Stretching zero-point energy of propiolic acid

Consider the 6 bonds of propiolic acid (SMILES C#CC(=O)O), with the dihedral O–C–O–H near 0°, leaving out all other motion: 1 is C–C (1.455 Å, a = 1.83 Å⁻¹); 2 is C–C (1.211 Å, a = 1.89 Å⁻¹); 3 is C–O (1.205 Å, a = 2.24 Å⁻¹); 4 is C–O (1.344 Å, a = 2.21 Å⁻¹); 5 is C–H (1.075 Å, a = 1.87 Å⁻¹); 6 is O–H (0.974 Å, a = 2.32 Å⁻¹). With Δrᵢ a bond's extension and aᵢ its Morse parameter, let xᵢ = aᵢΔrᵢ ∈ ℝ, pᵢ = −i∂/∂xᵢ and yᵢ = 1 − exp(−xᵢ). Wilson's kinetic matrix and B3LYP/def2-SVP force constants, rounded and without couplings under 0.4%, give symmetric matrices g and f. In cm⁻¹, H = p·gp + y·fy, with

p·gp = 9.41p₁² + 10p₂² + 12.3p₃² + 12p₄² + 63.4p₅² + 95.7p₆² − 9.7p₁p₂ − 6.5p₁p₃ − 4.2p₁p₄ − 9.9p₂p₅ − 7.8p₃p₄ − 3.1p₄p₆,
y·fy = 41900y₁² + 121000y₂² + 69500y₃² + 34800y₄² + 46100y₅² + 36900y₆² + 1800y₁y₂ + 11000y₁y₃ + 7700y₁y₄ − 1500y₂y₅ + 12000y₃y₄ − 960y₃y₆ + 1500y₄y₆.

Bound its lowest eigenvalue E. All claims are about this model, not about experiment.

Bounds, including any figure marked "at least", are rounded outwards (lower ones down, upper ones up); within lower bounds, ε and d·η/2 are rounded up. The percentages below come from the printed numbers.

Uncoupled, each bond would be a Morse oscillator with energy √(gᵢᵢfᵢᵢ) − gᵢᵢ/4, in all 625.564 + 1097.500 + 921.506 + 643.220 + 1693.752 + 1855.258 = 6836.800. Since |2gᵢⱼpᵢpⱼ| ≤ ε(gᵢᵢpᵢ² + gⱼⱼpⱼ²) for ε = |gᵢⱼ|/√(gᵢᵢgⱼⱼ), and likewise for f, paying for the cross terms leaves the shares (−0.001, 0.303, 0.375, 0.434, 0.803, 0.954) of the gᵢᵢ and (0.784, 0.976, 0.765, 0.755, 0.989, 0.969) of the fᵢᵢ. With a share that is negative, this way of separating the bonds gives no useful bound.

Completing a square with any vector field F(x) gives p·gp ≥ div F − F·g⁻¹F. Take F = N(y − η) for a matrix N with diagonal d, so that div F = Σdᵢ(1 − yᵢ), and put η = f⁻¹d/2. What remains is a quadratic form, and

E ≥ tr N − d·η/2 whenever f − Nᵀg⁻¹N ⪰ 0.

For N = diag(238.6, 589.1, 595.4, 415.7, 1521.4, 1847.1) that matrix has the pivots 30900, 62600, 25000, 12200, 1380, 7.33, and E ≥ 5207.3 − 38.74. The choice N = √(gf) makes the matrix vanish. Its trace is half the sum of the harmonic frequencies 841.0, 1262.1, 1857.9, 2233.8, 3471.6, 3757.7, which before their rounding is at least 6712.01. It has d = (554.57, 1069.99, 892.73, 611.08, 1704.75, 1878.89) and η = (0.00517, 0.00450, 0.00561, 0.00669, 0.0186, 0.0254), whose unrounded values give d·η/2 ≤ 48.08.

From above, take the product of exp(−bᵢ(1 − mᵢ)xᵢ + bᵢyᵢ), with b = (66.73, 110, 75.17, 53.85, 26.97, 19.64) and means ⟨y⟩ = m = (0.00599, 0.00462, 0.00574, 0.00708, 0.0186, 0.0254). Its energy is 3394.95 (kinetic) + 3394.30 (variances) + 49.12 (m·fm). Ritz's method multiplies it by polynomials in y. Each distance below is to the best opposite bound, 6663.93 or 6664.52, relative to the anharmonic correction 48.08.

method | bound | distance | time
N diagonal | ≥ 5168.56 | 3110% | 40 ms
N on bonds that meet (18 entries) | ≥ 6614.7 | 104% | 40 ms
N full (36 entries) | ≥ 6663.93 | 1.2% | 30 ms
degree 0 (1 function) | ≤ 6838.4 | 363% | 40 ms
degree 2 (28 functions) | ≤ 6685.4 | 45% | 40 ms
degree 4 (210 functions) | ≤ 6667.4 | 7.2% | 60 ms
degree 6 (924 functions) | ≤ 6664.90 | 2.0% | 60 ms
degree 8 (3003 functions) | ≤ 6664.52 | 1.2% | 100 ms

So 6663.93 ≤ E ≤ 6664.52 for propiolic acid, and the uncoupled value is too high by at least 170.

Forcing some entries of N to zero, and maximizing its trace again, shows what the 5 kinds of pair with the largest |NᵢⱼNⱼᵢ| are worth; the loss is the fall in the lower bound. Couplings are relative to the geometric mean of the diagonal, and the correlation of the y's is the Ritz state's.

pairs | bonds | in g | in f | correlation | loss
(1,2) | C–C, C–C | −0.500 | 0.013 | −0.276 | 410
(2,5) | C–C, C–H | −0.197 | −0.010 | −0.094 | 250
(1,3) | C–C, C–O | −0.302 | 0.102 | −0.211 | 170
(3,4) | C–O, C–O | −0.321 | 0.122 | −0.221 | 170
(1,4) | C–C, C–O | −0.198 | 0.101 | −0.171 | 90

For other masses, recalculate the full N, and the Ritz value at degree 8 with b and m adapted to the new g. A deuteron on bond 5 makes g₅₅ = 34.18 and 6206.90 ≤ E ≤ 6207.51. A deuteron on bond 6 makes g₆₆ = 50.72 and 6163.50 ≤ E ≤ 6164.07. In this model deuterium therefore prefers bond 6 (O–H), by at least 42 cm⁻¹.

Gaps and ratios use the printed bounds unless stated. Intermediate decimals and uncertified values are each rounded from full precision. The final lower bound is that of the full N, kept to eight decimals.